Is there a gap in a qubit chain with the moves 001 ↔ 110 and 011 ↔ 111?

Each site of an infinite chain has the states |0⟩, |1⟩, and H = Σhᵢ, where hᵢ acts on 3 consecutive sites as P₁ + P₂ + 2P₃, with orthogonal projectors on
P₁: 2|001⟩ − 3|110⟩
P₂: 3|011⟩ − 2|111⟩
P₃: |100⟩
Bound Δ, the infimum of the positive spectrum over all finite defects and domain walls between zero-energy states.

All bounds are rounded outwards (lower ones down, upper ones up). The percentage width comes from the printed bounds, as does the percentage after “at least”, which is rounded down.

Up to period 3, the repeating patterns on which no term acts are 0 and 01.

Upper bounds. H maps a finite defect in such patterns only to other shapes and positions of it, and any positive level among these is at least Δ (z is the Bloch phase per step, tried at ±1). A search of hundreds of defects for low levels gave these examples:
- …1010 000… cannot move. On it H = 2.
- …000 1010… reaches more than 1000 shapes. Keeping 3, 10, 40, 200, 1000 of them, always adding the narrowest neighbour (widths up to 4, 5, 7, 9, 11), and minimizing ⟨H²⟩/⟨H⟩, which ignores zero modes, gives Δ ≤ 0.274, 0.2504, 0.24816, 0.24801, 0.24801, the last at z = 1.

On 4 sites, h₁+h₂ splits the strings on which it acts into connected classes:
0001 0110 1001 1110: [[4,−6,0,0], [−6,18,0,−6], [0,0,30,−6], [0,−6,−6,13]]/13, characteristic polynomial 2197x⁴ − 10985x³ + 16900x² − 8112x + 648, eigenvalues 0.0990, 0.696, 1.73, 2.48
0010 1100: [[4,−6], [−6,35]]/13, characteristic polynomial 13x² − 39x + 8, eigenvalues (39 − √1105)/26, (39 + √1105)/26
0011 0111 1011 1101 1111: [[13,−6,0,−6,0], [−6,13,0,0,−6], [0,0,9,0,−6], [−6,0,0,9,0], [0,−6,−6,0,8]]/13, eigenvalues 0, 0.308, 0.795, 1.21, 1.69
0100 (and 1 more with this spectrum): 2

On 5 sites, h₁+h₂+h₃ has these classes:
the 10 strings connected to 00001: eigenvalues 0.106, 0.222, 0.554, 0.657, …
00010 01100 10010 11100: [[4,−6,0,0], [−6,44,0,−6], [0,0,30,−6], [0,−6,−6,39]]/13, characteristic polynomial 2197x⁴ − 19773x³ + 59150x² − 62868x + 11880, eigenvalues 0.238, 2.04, 2.94, 3.78
the 10 strings connected to 00011: eigenvalues 0.0417, 0.423, 0.517, 0.694, …
00100 11000: [[30,−6], [−6,35]]/13, eigenvalues 2, 3
01000 (and 2 more with this spectrum): 2

A short certificate, checked exactly, is M = 0.21{h₁,h₂} + 0.34{h₂,h₃} + 0.32{h₃,h₄} + 0.13{h₄,h₅} + 0.35{h₁,h₃} + 0.49{h₂,h₄} + 0.16{h₃,h₅} + 0.4{h₁,h₄} + 0.6{h₂,h₅} + {h₁,h₅} + ΣᵢΣ_P aᵢ(P) g(P) Pᵢ ≥ 0, where h = Σg(P) P:
projector | g | a₁, a₂, a₃, a₄, a₅ | g − Σa
P₁ | 1 | 0.11, 0.23, 0.3, 0.2, 0.06 | 0.1
P₂ | 1 | 0, 0.1, 0.25, 0.4, 0.15 | 0.1
P₃ | 2 | 0.2, 0.65, 0.75, 0.26, 0.04 | 0.1
The anticommutators have total weight 1 at each distance up to 4, as in H², and farther terms commute and have products ≥ 0. So the translates of M add up to at most H² − 0.1H, and Δ ≥ 0.1.

Lower bounds. Let εₘ be the least nonzero level of m consecutive terms with open ends. Terms more than 2 apart commute, so their products are ≥ 0, and ‖h‖ ≤ 2. Squaring the block and adding its translates, as Knabe did, then gives Δ ≥ (mεₘ − 2² × 2)/(m − 2), which no length below makes positive. More flexibly, a semidefinite program makes Σᵢⱼhᵢhⱼ/(m − |i − j|) − γΣhᵢ/m + Y⊗1 − 1⊗Y ≥ 0 on the block, where Y acts on the excited states of m − 1 terms, within each class of strings that they connect. Over all translates Y cancels and only distant products are missing, so H² ≥ γH and Δ ≥ γ.
m | largest matrix | εₘ ≥ | in the class of | unknowns in Y | γ | seconds
3 | 10 | 0.0416 | 00011 | 25 | fails (≈ −0.41) | 0.02
4 | 21 | 0.1016 | 000011 | 126 | 0.216 | 0.05
5 | 42 | 0.1317 | 0000001 | 513 | 0.2433 | 0.1
6 | 85 | 0.1359 | 00000001 | 2089 | 0.24732 | 2
7 | 170 | 0.1362 | 000000001 | – | not run | 0.04
8 | 341 | 0.1368 | 0000000001 | – | not run | 0.1

What mattered at m = 5. Each version of that inequality is limited by a worst block state (uncertified), whose products at distance 0, 1, … add up to about the best γ, in units of its energy. With Y = 0 it has 11, 21, 33, 18, 17% of its energy on successive terms, whereas Y forces equal shares.
version | % of its energy in the leading parts of h | products by distance | γ
Y = 0 | P₂: 46, P₃: 28, P₁: 26 | 1.282, −0.358, −1.385, 0.138, 0.034 | none
no products beyond distance 2 | P₁: 78, P₃: 17, P₂: 5 | 1.167, −0.947, −0.094 | 0.126
full | P₁: 82, P₃: 14, P₂: 4 | 1.143, −0.939, −0.041, 0.070, 0.011 | 0.2433

So 0.24732 ≤ Δ ≤ 0.24801, a width of 0.28% of the upper bound. The level ε₈ ≤ 0.1369, with <1, <1, 1, 2, 7, 9, 39, 42% of its energy on successive terms, lies at least 44% below Δ: the ends put it inside the bulk gap.